A quantum dot of 20 unit cubes in three layers

Layer 1:
A B ·
C D ·
E F ·

Layer 2:
G H ·
I J K
L M N

Layer 3:
O P ·
Q R ·
S T ·

Layers are stacked along z, with x to the right and y up the page. Bound the lowest eigenvalue λ of the continuum −∇² in the union of A to T, with ψ = 0 on its surface. Then bound the probabilities of some well-occupied cubes.

Bounds, including those on probabilities, are rounded outwards (lower ones down, upper ones up). Gaps and the probabilities' ranges come from the printed bounds.

Enlarging the dot lowers λ, so the enclosing 3×3×3 box gives λ ≥ π²(1/9 + 1/9 + 1/9) ≥ 3.289. The ball of the same volume 20, with a radius just under 1.6839, lies lower too (Faber–Krahn), so λ ≥ π²/1.6839² ≥ 3.480. Along a wall-to-wall chord of length ℓ, the kinetic energy is at least π²/ℓ² per unit probability. Summed over the axis-parallel chords through a point, 1/ℓ² is 1/9 + 1/9 + 1/9 = 1/3 in I, J, L and M; 1/9 + 1/9 + 1/4 = 17/36 in A, B, C, D, E, F, G, H, O, P, Q, R, S and T; 1/9 + 1/4 + 1 = 49/36 in K and N. So λ ≥ π²/3 ≥ 3.289.

A plane section, which costs at least its own lowest level (certified separately), can replace two of the chords. Each cube then pays for its section and for the chord normal to it.

normal | sections and their lower bounds | a cheapest cube | λ ≥
x | ACEGILOQS, BDFHJMPRT 2.19; KN 12.33 | I: 2.19 + π²/9 | 3.28
y | CDIJKQR, EFLMNST 3.26; ABGHOP 3.56 | C: 3.26 + π²/9 | 4.35
z | GHIJKLMN 2.72; ABCDEF, OPQRST 3.56 | G: 2.72 + π²/9 | 3.81

The inscribed 2×3×3 box ABCDEFGHIJLMOPQRST gives λ ≤ 17π²/36 ≤ 4.661. A better trial state mixes the normalized ground states of two boxes, each extended by zero: u₁ on ABCDEFGHIJLMOPQRST (2×3×3, level 4.661) and u₂ on IJKLMN (3×2×1, level 13.44). Where they overlap, (∫uᵢuⱼ, ∫∇uᵢ·∇uⱼ) is (0.470, 1.55) for u₁u₂. These are rounded to the safe side, and ψ = 25u₁ + 2u₂ has ∫ψ² ≥ 676 and ∫|∇ψ|² ≤ 3121.885, so λ ≤ 4.619.

Hersch's method gives each shared face its own number p, and adds p∫ψ² over that face to the energy on one side and −p∫ψ² on the other, which changes nothing in total. Each cube then separates into intervals with these Robin coefficients at their ends (∞ at walls), and λ is at least the lowest cube's level. The table gives each interval's two coefficients and its ground state, with rounded constants and coordinates measured within the cube, and adds up the exact levels, each rounded down.

cube | x ends: ground state | y | z | level ≥
A | (∞, −0.09): sin(1.51x) | (−0.64, ∞): sin(1.00(1−y)) | (∞, −0.61): sin(1.04z) | 2.28 + 1.00 + 1.08 = 4.36
B | (0.09, ∞): sin(1.63(1−x)) | (−0.71, ∞): sin(0.906(1−y)) | (∞, −0.68): sin(0.949z) | 2.64 + 0.82 + 0.90 = 4.36
C | (∞, −0.19): sin(1.44x) | (0.57, 0.64): cos(1.05y − 0.50) | (∞, −0.57): sin(1.09z) | 2.07 + 1.09 + 1.18 = 4.34
D | (0.19, ∞): sin(1.68(1−x)) | (0.56, 0.71): cos(1.07y − 0.48) | (∞, −0.87): sin(0.616z) | 2.83 + 1.14 + 0.38 = 4.35
E | (∞, −0.23): sin(1.41x) | (∞, −0.57): sin(1.09y) | (∞, −0.57): sin(1.09z) | 1.98 + 1.18 + 1.18 = 4.34
F | (0.23, ∞): sin(1.70(1−x)) | (∞, −0.56): sin(1.10y) | (∞, −0.92): sin(0.486z) | 2.90 + 1.20 + 0.23 = 4.33
G | (∞, −0.14): sin(1.48x) | (−0.61, ∞): sin(1.04(1−y)) | (0.61, 0.61): cos(1.05z − 0.53) | 2.17 + 1.08 + 1.10 = 4.35
H | (0.14, ∞): sin(1.66(1−x)) | (−0.86, ∞): sin(0.639(1−y)) | (0.68, 0.68): cos(1.10z − 0.55) | 2.73 + 0.40 + 1.21 = 4.34
I | (∞, −0.11): sin(1.50x) | (0.57, 0.61): cos(1.04y − 0.50) | (0.57, 0.57): cos(1.02z − 0.51) | 2.24 + 1.07 + 1.03 = 4.34
J | (0.11, 3.06): sin(1.27(1−x) + 0.39) | (0.55, 0.86): cos(1.12y − 0.46) | (0.87, 0.87): cos(1.23z − 0.62) | 1.60 + 1.24 + 1.51 = 4.35
K | (−3.06, ∞): sinh(3.05(1−x)) | (0.76, ∞): sin(1.94(1−y)) | (∞, ∞): sin(πz) | −9.28 + 3.77 + 9.86 = 4.35
L | (∞, −0.16): sin(1.46x) | (∞, −0.57): sin(1.09y) | (0.57, 0.57): cos(1.02z − 0.51) | 2.13 + 1.18 + 1.03 = 4.34
M | (0.16, 2.52): sin(1.24(1−x) + 0.46) | (∞, −0.55): sin(1.11y) | (0.92, 0.92): cos(1.26z − 0.63) | 1.54 + 1.23 + 1.58 = 4.35
N | (−2.52, ∞): sinh(2.49(1−x)) | (∞, −0.76): sin(0.828y) | (∞, ∞): sin(πz) | −6.18 + 0.68 + 9.86 = 4.36
O | (∞, −0.09): sin(1.51x) | (−0.64, ∞): sin(1.00(1−y)) | (−0.61, ∞): sin(1.04(1−z)) | 2.28 + 1.00 + 1.08 = 4.36
P | (0.09, ∞): sin(1.63(1−x)) | (−0.71, ∞): sin(0.906(1−y)) | (−0.68, ∞): sin(0.949(1−z)) | 2.64 + 0.82 + 0.90 = 4.36
Q | (∞, −0.19): sin(1.44x) | (0.57, 0.64): cos(1.05y − 0.50) | (−0.57, ∞): sin(1.09(1−z)) | 2.07 + 1.09 + 1.18 = 4.34
R | (0.19, ∞): sin(1.68(1−x)) | (0.56, 0.71): cos(1.07y − 0.48) | (−0.87, ∞): sin(0.616(1−z)) | 2.83 + 1.14 + 0.38 = 4.35
S | (∞, −0.23): sin(1.41x) | (∞, −0.57): sin(1.09y) | (−0.57, ∞): sin(1.09(1−z)) | 1.98 + 1.18 + 1.18 = 4.34
T | (0.23, ∞): sin(1.70(1−x)) | (∞, −0.56): sin(1.10y) | (−0.92, ∞): sin(0.486(1−z)) | 2.90 + 1.20 + 0.23 = 4.33

Hence λ ≥ 4.33, set by F and T, which falls short of the planes' 4.35 only by rounding. Subdividing tightens this. Each row below uses the optimal p on its grid for the lower bound, and Rayleigh–Ritz with piecewise triquadratic functions for the upper one. Graded parts grow as 1:3:5 from both ends.

parts per side | numbers p | functions | lower | upper | gap/upper | time
1 | 36 | 81 | 4.35 | 4.51 | 3.5% | 9 ms
2 equal | 384 | 931 | 4.391 | 4.479 | 2.0% | 50 ms
4 equal | 3456 | 8775 | 4.427 | 4.470 | 0.96% | 1.1 s
4 graded | 3456 | 8775 | 4.438 | 4.467 | 0.65% | 1.0 s
6 graded | 12096 | 31211 | 4.450 | 4.465 | 0.34% | 14 s

Add a potential ±v where the ground state has probability P. As a trial state it gives λ(±v) ≤ λ ± vP, so with λ ≤ 4.465, Hersch's lower bounds on λ(+v) and λ(−v) confine P.

place | v | λ(+v) ≥ | λ(−v) ≥ | proved range of P | best trial state
J | 1 | 4.642 | 4.210 | 17.7% to 25.5% | 21.2%
I | 2 | 4.739 | 4.062 | 13.7% to 20.2% | 17.0%
M | 2 | 4.569 | 4.253 | 5.2% to 10.6% | 7.5%